A trapped electron with 24 nuclei, in a field

An electron spin 1/2 has H = 300 Sᶻ + Σ A S·I (model values, MHz) with 8 × ³⁹K (I = 3/2, A = 30), 8 × ²³Na (I = 3/2, A = 10) and 8 × ³⁵Cl (I = 3/2, A = 2). Bound the lowest energy E at M = Sᶻ + Σ Iᶻ = −43/2, −1/2 and 21/2.

Bounds are rounded outwards (lower ones down, upper ones up), and the pieces' minima and the coefficients in Hψ/ψ are rounded down. Gains and percentages come from the printed bounds.

A star of bonds has no sign problem, so by Perron–Frobenius each group's total spin K is maximal in the lowest state, K = (12, 12, 12). Give each a piece A S·K + βSᶻ − μm, with m = Sᶻ + Kᶻ. These sum to H − μM if Σβ = 300 + 2μ, and then E ≥ μM + the sum of their minima. Their lower Breit–Rabi levels are −A/4 − μm − ½√(A²(K+½)² + 2Aβm + β²), or AK/2 ± β/2 − μm in the stretched states m = ±(K+½). With μ = 0, β = (215, 71, 14) gives E ≥ −296.983 − 98.672 − 19.638 = −415.293 at every M.

Barta's bound is E ≥ min Hψ/ψ for any ψ > 0, with the off-diagonal elements made negative. View a group as 2K qubits with n up, and take ψ = Π zⁿ. To the diagonal energy, flip-flops add −Σ|A|z(2K − n)/2 with the electron up, and −Σ|A|n/(2z) with it down.

M = −43/2. The basis state Sᶻ = −1/2, Kᶻ = (3, −12, −12) gives E ≤ −(300 + 30×3 − 10×12 − 2×12)/2 = −123. With μ = −6 the minima are:
  A = 30, β = 153, at m = −3/2: −7.5 − 9 − ½√(375² − 13770 + 153²) ≥ −210.320
  A = 10, β = 112, at m = −17/2: −2.5 − 51 − ½√(125² − 19040 + 112²) ≥ −101.273
  A = 2, β = 23, at m = −25/2 (stretched): 12 − 11.5 − 75 ≥ −74.500
So E ≥ −210.320 − 101.273 − 74.500 + 129 = −257.093. With z = (0.81, 0.18, 0.031), Hψ/ψ is at least:
  electron up, Σn = 14: −415.944 + 27.15n₁ + 5.9n₂ + 1.031n₃, least at (0, 0, 14): −401.51
  electron down, Σn = 15: 102 − 33.519n₁ − 32.778n₂ − 33.259n₃, least at (15, 0, 0): −400.785
So E ≥ −401.51 by Barta. Diagonalizing 256 states certifies [−249.905, −249.904], with ⟨Kᶻ⟩ ≈ (−0.93, −8.55, −11.86).

M = −1/2. The basis state Sᶻ = −1/2, Kᶻ = (12, 0, −12) gives E ≤ −(300 + 30×12 − 2×12)/2 = −318. With μ = −3.6 the minima are:
  A = 30, β = 111, at m = 19/2: −7.5 + 34.2 − ½√(375² + 63270 + 111²) ≥ −205.796
  A = 10, β = 152, at m = 3/2: −2.5 + 5.4 − ½√(125² + 4560 + 152²) ≥ −101.131
  A = 2, β = 29.8, at m = −25/2 (stretched): 12 − 14.9 − 45 ≥ −47.900
So E ≥ −205.796 − 101.131 − 47.900 + 1.8 = −353.027. With z = (1.4, 1.4, 1), Hψ/ψ is at least:
  electron up, Σn = 35: −798 + 36n₁ + 12n₂ + 2n₃, least at (0, 11, 24): −618
  electron down, Σn = 36: 102 − 25.715n₁ − 8.572n₂ − 2n₃, least at (24, 12, 0): −618.024
So E ≥ −618.024 by Barta. Diagonalizing 937 states certifies [−347.388, −347.387], with ⟨Kᶻ⟩ ≈ (9.11, 2.59, −11.78).

M = 21/2. The basis state Sᶻ = −1/2, Kᶻ = (12, 11, −12) gives E ≤ −(300 + 30×12 + 10×11 − 2×12)/2 = −373. With μ = −2.6 the minima are:
  A = 30, β = 137, at m = 23/2: −7.5 + 29.9 − ½√(375² + 94530 + 137²) ≥ −229.555
  A = 10, β = 121.8, at m = 21/2: −2.5 + 27.3 − ½√(125² + 25578 + 121.8²) ≥ −93.562
  A = 2, β = 36, at m = −23/2: −0.5 − 29.9 − ½√(25² − 1656 + 36²) ≥ −38.540
So E ≥ −229.555 − 93.562 − 38.540 − 27.3 = −388.957. With z = (1.6, 5.6, 1), Hψ/ψ is at least:
  electron up, Σn = 46: −1374 + 39n₁ + 33n₂ + 2n₃, least at (0, 22, 24): −600
  electron down, Σn = 47: 102 − 24.375n₁ − 5.893n₂ − 2n₃, least at (24, 23, 0): −618.539
So E ≥ −618.539 by Barta. Diagonalizing 717 states certifies [−383.130, −383.129], with ⟨Kᶻ⟩ ≈ (11.77, 11.15, −11.94).

Each bound's distance from the upper end of E's enclosure, relative to that end's gain below the basis state. The last two bounds optimize a log ψ that is quadratic in the n's:
M | gain | pieces | Barta | quadratic, lower | quadratic, upper
−43/2 | 126.904 | 5.7% | 119% | −250.32 (0.33%) | −249.903 (<0.01%)
−1/2 | 29.387 | 19% | 921% | −361.92 (49%) | −347.310 (0.26%)
21/2 | 10.129 | 58% | 2324% | −399.98 (166%) | −383.098 (0.31%)